Closed-form bounds for a C₂₂H₁₆ hydrocarbon with four hexagons in the Hubbard model

The molecule is C₂₂H₁₆, with the SMILES C=Cc1ccc2cc(C=C)c3c4ccccc4ccc3c2c1. Its 22 carbons, numbered in that order, have one π orbital each, and the 25 bonds are 1–2–…–10, 11–12–…–22, 3–22, 6–21, 8–11, 11–20 and 12–17. The Hamiltonian is H = −t Σ hᵢⱼ + U Σ nᵢ↑nᵢ↓, where hᵢⱼ = Σσ (c†ᵢσ cⱼσ + h.c.) hops along a bond. Here t = 1 and U = 6, so energies are in units of t.

We bracket E₀, the lowest energy of this finite lattice model with 22 π electrons, from the bond graph and its spectrum. Working figures are rounded, while bounds come from interval arithmetic.

Bounds are rounded outwards (lower ones down, upper ones up), and working figures to the nearest. Gaps and percentages come from the printed bounds, and a percentage after “at least” is rounded down.

The graph is bipartite, with the 11 atoms 1, 3, 5, 7, 9, 11, 13, 15, 17, 19 and 21 on one sublattice and 11 on the other, so by Lieb's theorem the ground state has spin 0. Its adjacency matrix A has no zero eigenvalues, and the eigenvalues are ±x, where y = x² solves y¹¹ − 25y¹⁰ + 264y⁹ − … − 64 = 0. So x = 2.53877, 2.20773, 1.90943, 1.65623, 1.50154, 1.30190, 1.14186, 0.86064, 0.82034, 0.66084 and 0.43337. Dropping the repulsion gives E₀ ≥ −2Σx ≥ −30.066.

At half filling the repulsion equals 3Σ(nᵢ − 1)². Give each atom all of its repulsion and half of each hop. Its d neighbours act as one orbital with hopping √d/2, so that star's lowest energy is 1.5 − √(2.25 + d). With two of degree 1, 12 of degree 2 and eight of degree 3, E₀ ≥ −2×0.3028 − 12×0.5616 − 8×0.7913 = −13.6752.

Langer and Mattis's bound splits H − 33 by spin, into two copies of Tσ + 1.5Σsᵢ(nᵢσ − ½), where Tσ is one spin's hopping and sᵢ = 2nᵢ,−σ − 1 = ±1 is conserved. With s the diagonal matrix of those signs, each is at least −½tr√(A² + 2.25 − 1.5(As + sA)). Changing sign on one sublattice reverses only the last term, so by concavity it can be dropped:
E₀ ≥ 33 − tr√(A² + 2.25) ≈ 33 − 2(2.9488 + 2.6691 + 2.4282 + 2.2345 + 2.1224 + 1.9862 + 1.8852 + 1.7294 + 1.7097 + 1.6391 + 1.5613) = −12.8278, and the certified bound is E₀ ≥ −12.828.

Counting closed walks avoids the eigenvalues. From tr A² = 50, Jensen's inequality gives E₀ ≥ 33 − 22√(25/11 + 2.25) ≥ −13.787. The graph has 25 bonds, 36 two-bond paths, 53 three-bond paths, eight three-armed stars and four 6-cycles, so tr A⁴ = 2×25 + 4×36 = 194 and tr A⁶ = 2×25 + 12×36 + 6×53 + 12×8 + 12×4 = 944. The Gauss rule with these moments of y = x² has nodes at the roots of 442y² − 2767y + 2391, 1.0353 and 5.2248, with weights 15.5022 and 6.4978. It can only overestimate √(y + 2.25), whose fourth derivative is negative, so E₀ ≥ −12.864, which recovers 96% of the 0.959 that Jensen lost.

For upper bounds, let the two spins fill the negative levels of −A with opposite staggered potentials ±Δ. At Δ = 2.6, with ω = √(x² + Δ²), each eigenvalue ±x contributes −x²/ω to the hopping energy and Δ/ω to the total staggered moment.

x | eigenvalues | ω | x²/ω | Δ/ω
2.53877 | 2 | 3.63392 | 1.77366 | 0.71548
2.20773 | 2 | 3.41088 | 1.42898 | 0.76227
1.90943 | 2 | 3.22582 | 1.13023 | 0.80600
1.65623 | 2 | 3.08271 | 0.88983 | 0.84341
1.50154 | 2 | 3.00244 | 0.75093 | 0.86596
1.30190 | 2 | 2.90774 | 0.58291 | 0.89417
1.14186 | 2 | 2.83969 | 0.45915 | 0.91559
0.86064 | 2 | 2.73874 | 0.27045 | 0.94934
0.82034 | 2 | 2.72635 | 0.24683 | 0.95366
0.66084 | 2 | 2.68267 | 0.16279 | 0.96918
0.43337 | 2 | 2.63587 | 0.07125 | 0.98639

The hopping energy is −15.53402, and the moment per atom is m = 0.878314. Each atom's double occupancy is (1 − mᵢ²)/4, and uneven moments only lower the total, so this spin-density wave's repulsion is at most 33(1 − m²) ≈ 7.54263, and E₀ ≤ −7.991. A self-consistent unrestricted determinant reaches −8.019, with |n↑ − n↓| = 0.94 (1, 10), 0.89 (2, 4, 5, 7, 9, 13, 14, 15, 16, 18, 19, 22), 0.85 (11) and 0.84 (3, 6, 8, 12, 17, 20, 21) on the atoms in brackets.

A product of singlets puts the six-electron ground state on the hexagons {3, 4, 5, 6, 21, 22} and {11, 12, 17, 18, 19, 20} (at most −2.6485 each) and the two-electron one on 1–2, 7–8, 9–10, 13–14 and 15–16 (3 − √13 = −0.6056 each). The other eight bonds average to zero, so E₀ ≤ −8.324.

With the product of singlets, −12.828 ≤ E₀ ≤ −8.324, a gap of 54% of that state's binding energy from separate atoms. A matrix-product state of bond dimension 200 reaches −10.244, so at least 42% of that gap is on the upper side. Redoing the closed-form constructions at other U, with Δ retuned (to 0, the free determinant, for U ≤ 2), gives:

U | E₀ ≥ | ≤ spin-density wave | ≤ product of singlets | gap to the best of these
0.5 | −27.478 | −27.315 | −23.378 | 0.60%
1 | −25.203 | −24.565 | −21.009 | 2.6%
2 | −21.451 | −19.065 | −16.999 | 13%
4 | −16.215 | −11.452 | −11.479 | 41%
8 | −10.510 | −6.100 | −6.456 | 63%
16 | −5.919 | −3.105 | −3.351 | 77%